An acceptor in a spherical valence band

The Luttinger parameters are γ₁ = 1 and γ₂ = γ₃ = 0.4. With spin-3/2 matrices J, in effective atomic units, H = p² − 0.4(p·J)² − 1/r. Enclose E, the second level with total angular momentum F = 5/2 and even parity, in the 3D continuum.

Bounds are rounded outwards (lower ones down, upper ones up), and each ε up to which W ≥ 0 is proved is rounded down. Gaps and percentages come from the printed numbers.

The bands' inverse masses are 0.2 and 1.8. The kinetic energy is ½p·Gp for a 12×12 matrix G, whose symmetric choice has eigenvalues −0.6 (×4), 1.4 (×6) and 3 (×2). The momenta commute, so 0.8iε_abc J_c can be added to G_ab for free, which makes them 0.2 (×10) and 5 (×2).

The kinetic energy is at least 0.1p², and the sector's second Coulomb level has n = 4, so E ≥ −1/(2·0.2·4²) ≥ −0.1563.

To prove E ≥ ε, show that H − ε has at most one negative eigenvalue. For a share t of the kinetic energy, write H − ε = [t(p² + λ²)/2 − 1/r] + W. The bracket is diagonal in the Sturmians, which are Coulomb functions with the common exponent λ and ⟨1/r⟩ = 1. Its entries are tλn − 1, with n = radial nodes + ℓ + 1, so only the first few are negative. W is a sum of squares ‖Xψ‖². Projecting each Xψ on a few Sturmians can only lower it, and leaves a finite matrix (Bazley–Fox).

Take t = 0.19, λ = 1.25 and ε = −0.1485, so that W = ½p·(G − 0.19)p + 0.0000625. Drop the last term, which is positive. Let c₁ to c₈ be ψ's coefficients on (nℓ) = 3d, 4d, 5d, 5g, 6d, 6g, 7d, 7g. The bracket is nonnegative on all others, and on these it gives
  −0.2875c₁² − 0.05c₂² + 0.1875c₃² + 0.1875c₄² + 0.425c₅² + 0.425c₆² + 0.6625c₇² + 0.6625c₈².
Projected on n ≤ 6, the term in p·(G − t)p adds
  0.4437(c₁ + 0.3846c₂ − 0.06310c₃ + 3.012c₄ − 0.1236c₅ + 1.143c₆ − 0.06182c₇ + 0.4468c₈)²
  + 0.4917(c₂ + 0.4033c₃ − 0.1577c₄ − 0.3215c₅ + 2.972c₆ − 0.1607c₇ + 1.161c₈)²
  + 0.4500(c₃ − 0.3911c₄ + 0.01456c₅ − 0.008824c₆ − 0.3985c₇ + 2.880c₈)²
  + 0.2094(c₄ + 0.2922c₆ − 0.01025c₈)²
  + 0.01596(c₅ − 0.6059c₆ + (2/3)c₇ − 1.421c₈)²
  + 0.2144(c₆ + (√22/11)c₈)²
  + 0.006250(c₇)²
  + 0.1742(c₈)².
The sum has the diagonal 0.156, 0.507, 0.719, 4.50, 0.499, 5.59, 0.762, 5.39. Eliminating c₈ down to c₁ gives the pivots 5.39, 0.687, 4.83, 0.446, 4.12, 0.273, 0.014, −0.253. With only one negative pivot, E ≥ −0.1485.

Now every square is projected on n ≤ N + 1. The upper bound is Rayleigh–Ritz's on n ≤ N, with its own λ, and both are checked in interval arithmetic.
N | functions | λ | t | lower | upper | gap/binding | seconds, given λ
4 | 2 | 1.2 | 0.198 | −0.1444 | −0.072 | 0.51 | 0.09
5 | 4 | 1.2 | 0.198 | −0.1441 | −0.083 | 0.43 | 0.09
7 | 8 | 1.2 | 0.198 | −0.14303 | −0.1407 | 0.016 | 0.1
9 | 12 | 1.2 | 0.198 | −0.142903 | −0.14256 | 0.0024 | 0.1
12 | 18 | 1.2 | 0.198 | −0.1428763 | −0.142858 | 1.3e-4 | 0.1
16 | 26 | 1.2 | 0.198 | −0.14287239 | −0.14287052 | 1.3e-5 | 0.1
22 | 38 | 1.2 | 0.198 | −0.14287163 | −0.14287138 | 1.7e-6 | 0.1
30 | 54 | 1.2 | 0.198 | −0.142871522 | −0.142871503 | 1.3e-7 | 0.2
The binding energy obeys 0.142871503 ≤ −E ≤ 0.142871522, and relative gaps use its lower end. The earlier lower bounds fall short of the best upper one by 9.4% (heaviest mass) and 3.9% (the worked projection).

At N = 16 and λ = 1.2, a small t leaves more Sturmians with tλn < 1, and a large t makes W ≥ 0 fail sooner:
t | 1/(tλ) | W ≥ 0 is proved up to ε = | lower
0.02 | 41.7 | −0.0144 | none found
0.05 | 16.7 | −0.0360 | −0.142891
0.1 | 8.33 | −0.0720 | −0.142882
0.19 | 4.39 | −0.1368 | −0.1428730
0.198 | 4.21 | −0.1426 | −0.14287239

The best Ritz function's moments (uncertified) are ⟨1/r⟩ ≈ 0.286, ⟨r⟩ ≈ 4.63 and ⟨p²⟩ ≈ 1.42. The weights of ℓ = 2 and 4 are 0.8939 and 0.1061.

Other levels, bounded the same way:
sector | level | lower | upper | level − E ≥ | ≤
F = 3/2, even | 1 | −1.29016 | −1.29009 | −1.14729 | −1.14721
F = 3/2, odd | 1 | −0.57118 | −0.57116 | −0.42831 | −0.42828
F = 5/2, odd | 1 | −0.32865 | −0.32864 | −0.18578 | −0.18576
F = 5/2, even | 1 | −0.24963 | −0.24961 | −0.10676 | −0.10673

Varying a factor on γ₂ and γ₃:
factor | binding at least | at most
0.3 | 0.03933 | 0.03934
0.6 | 0.05614 | 0.05615
0.9 | 0.10254 | 0.10255
1 | 0.14287 | 0.14288